Handy–Bessis bounds for a planar rotor in the potential 3 cos φ + 2 cos 2φ − sin 2φ

A planar rotor has H = n² + V in units of its rotational constant, with V = 3 cos φ + 2 cos 2φ − sin 2φ and n = −i d/dφ on functions of period 2π. V has a local minimum of −3.37 at φ ≈ −2.11; a local minimum of −2.06 at φ ≈ 1.70; a local maximum of −0.644 at φ ≈ 2.79; a local maximum of 5.18 at φ ≈ −0.174. Bound the lowest level, E₀.

Bounds, including derived ones, are rounded outwards (lower ones down, upper ones up). Widths come from the printed numbers.

The lowest state has no node, so cₜ = ∫ψ cos tφ dφ and sₜ = ∫ψ sin tφ dφ are the moments of a positive measure. For a test function h, (H − E)h = R with
  R = −h″ + (3 cos φ + 2 cos 2φ − sin 2φ − E)h.
At E = E₀, ∫Rψ dφ = 0. Taking h = cos tφ and sin tφ gives
  cₜ₊₂ + 1.5cₜ₊₁ + [t² − E]cₜ + 1.5cₜ₋₁ + cₜ₋₂ − 0.5sₜ₊₂ + 0.5sₜ₋₂ = 0
  0.5cₜ₊₂ − 0.5cₜ₋₂ + sₜ₊₂ + 1.5sₜ₊₁ + [t² − E]sₜ + 1.5sₜ₋₁ + sₜ₋₂ = 0
With c₀ = 1, in terms of E, c₁, s₁ and c₂,
  s₂ = −E + 3c₁ + 2c₂
  s₃ = 0.6 + 1.2E − 2.4c₁ − 0.4Ec₁ − 0.2s₁ + 0.8Es₁ − 1.8c₂
  c₃ = −1.2 + 0.6E − 3.2c₁ + 0.8Ec₁ + 0.4s₁ + 0.4Es₁ − 2.4c₂
  s₄ = −0.64 + 2.12E − 0.8E² − 8.04c₁ + 3.36Ec₁ − 0.72s₁ − 0.72Es₁ − 4.08c₂ + 1.2Ec₂
  c₄ = 0.48 + 0.16E − 0.4E² − 0.72c₁ + 0.48Ec₁ − 0.96s₁ − 0.96Es₁ − 2.44c₂ + 1.6Ec₂

Their Toeplitz matrix must be positive. Where that fails, some h has R > 0, which the integral above forbids at E₀. At E = −2.4,
  h = 11.8 + 4 sin φ − cos 2φ + 4 sin 2φ
  h″ = −4 sin φ + 4 cos 2φ − 16 sin 2φ
  R = 25.32 + 31.9 cos φ + 15.6 sin φ + 17.2 cos 2φ + 19.8 sin 2φ + 0.5 cos 3φ + 10 sin 3φ + cos 4φ + 4.5 sin 4φ
R is positive, with minimum 0.28 at φ ≈ −2.01. As h > 0 too, the local energy E + R/h exceeds E, and E₀ > −2.4 (Barta).
At E = −1.76,
  h = 740 − 530 cos φ − 400 sin φ − 100 cos 2φ + 220 sin 2φ + 100 cos 3φ − 30 sin 3φ − cos 4φ − 20 sin 4φ
  h″ = 530 cos φ + 400 sin φ + 400 cos 2φ − 880 sin 2φ − 900 cos 3φ + 270 sin 3φ + 16 cos 4φ + 320 sin 4φ
  R = 297.4 + 392.2 cos φ − 89 sin φ + 268 cos 2φ − 138.3 sin 2φ + 194.5 cos 3φ − 157.8 sin 3φ + 142.24 cos 4φ − 130.2 sin 4φ + 83.5 cos 5φ − 110 sin 5φ − 11 cos 6φ − 19.5 sin 6φ
R is positive, with minimum 9.2 at φ ≈ −2.15. Also h > 0, so E₀ > −1.76.
At E = −1.53,
  h = −290 + 320 cos φ + 230 sin φ + 40 cos 2φ − 110 sin 2φ − 50 cos 3φ + 14 sin 3φ + cos 4φ + 10 sin 4φ
  h″ = −320 cos φ − 230 sin φ − 160 cos 2φ + 440 sin 2φ + 450 cos 3φ − 126 sin 3φ − 16 cos 4φ − 160 sin 4φ
  R = 131.3 + 147.6 cos φ + 15.9 sin φ + 42.2 cos 2φ + 58.2 sin 2φ − 30 cos 3φ + 67.42 sin 3φ − 72.47 cos 4φ + 66.3 sin 4φ − 41.5 cos 5φ + 54 sin 5φ + 6 cos 6φ + 9.5 sin 6φ
R is positive, with minimum 4.8 at φ ≈ −1.63. Here h changes sign at φ ≈ −0.220 and 1.02. Kept only where h < 0, so that hR < 0, the test function is a trial state of energy below E, so E₀ < −1.53.
The table has the best bounds found as more moments are used, each with an exactly checked h. Diagonalization guides the search for E. The interval's width is relative to the first excitation energy, E₁ − E₀ ≈ 1.24.

moments up to | matrix size | E₀ | width | seconds
harmonic 2 | 3 | [−3.38, 5.19] | 6.9 | 0.02
harmonic 4 | 5 | [−2.21, −0.43] | 1.4 | 0.02
harmonic 6 | 7 | [−1.74, −1.56] | 0.15 | 0.03
harmonic 8 | 9 | [−1.6569, −1.6504] | 0.0052 | 0.04
harmonic 10 | 11 | [−1.65377, −1.65362] | 1.2×10⁻⁴ | 0.07
harmonic 12 | 13 | [−1.6536972, −1.6536952] | 1.6×10⁻⁶ | 0.1
harmonic 14 | 15 | [−1.65369620, −1.65369617] | 2.4×10⁻⁸ | 0.1

E₀ is concave in the coefficient of cos φ in V, with slope ⟨cos φ⟩. The same method gives E₀ ≥ −1.5976323 at 2.9 and E₀ ≥ −1.7106379 at 3.1. The chords to E₀ ≤ −1.65369617 at 3 put ⟨cos φ⟩ in [−0.5695, −0.5606], and diagonalization gives −0.5651.

Let E* be the lowest level for V = 3 cos φ + cos 2φ − sin 2φ. With test functions h,
  R = −h″ + (3 cos φ + cos 2φ − sin 2φ − E)h
  0.5cₜ₊₂ + 1.5cₜ₊₁ + [t² − E]cₜ + 1.5cₜ₋₁ + 0.5cₜ₋₂ − 0.5sₜ₊₂ + 0.5sₜ₋₂ = 0
  0.5cₜ₊₂ − 0.5cₜ₋₂ + 0.5sₜ₊₂ + 1.5sₜ₊₁ + [t² − E]sₜ + 1.5sₜ₋₁ + 0.5sₜ₋₂ = 0
  s₂ = −E + 3c₁ + c₂
  s₃ = 1.5 + 1.5E − 2.5c₁ − Ec₁ − s₁ + Es₁
  c₃ = −1.5 + 1.5E − 5.5c₁ + Ec₁ + Es₁ − 3c₂
At E = −2.3,
  h = 4200 − 3000 cos φ − 1000 sin φ − cos 2φ + 1000 sin 2φ
  h″ = 3000 cos φ + 1000 sin φ + 4 cos 2φ − 4000 sin 2φ
  R = 4659.5 + 1698.5 cos φ + 200 sin φ − 306.3 cos 2φ + 600 sin 2φ − 2001.5 cos 3φ + 2500 sin 3φ + 499.5 cos 4φ + 500.5 sin 4φ
R is positive, with minimum 230 at φ ≈ −2.38. Also h > 0, so E* > −2.3.
At E = −0.8,
  h = −20 + 60 cos φ + 5 sin φ − cos 2φ − 10 sin 2φ
  h″ = −60 cos φ − 5 sin φ + 4 cos 2φ + 40 sin 2φ
  R = 78.5 + 74 cos φ − 38.5 sin φ + 65.2 cos 2φ − 20.5 sin 2φ + 31 cos 3φ − 42.5 sin 3φ − 5.5 cos 4φ − 4.5 sin 4φ
R is positive, with minimum 2.4 at φ ≈ 1.23. Here h changes sign at φ ≈ −1.26 and 1.21, so E* < −0.8.
Moments up to harmonic 14 put E* in [−1.71256368, −1.71256367], and E* − E₀ in [−0.05886751, −0.05886747].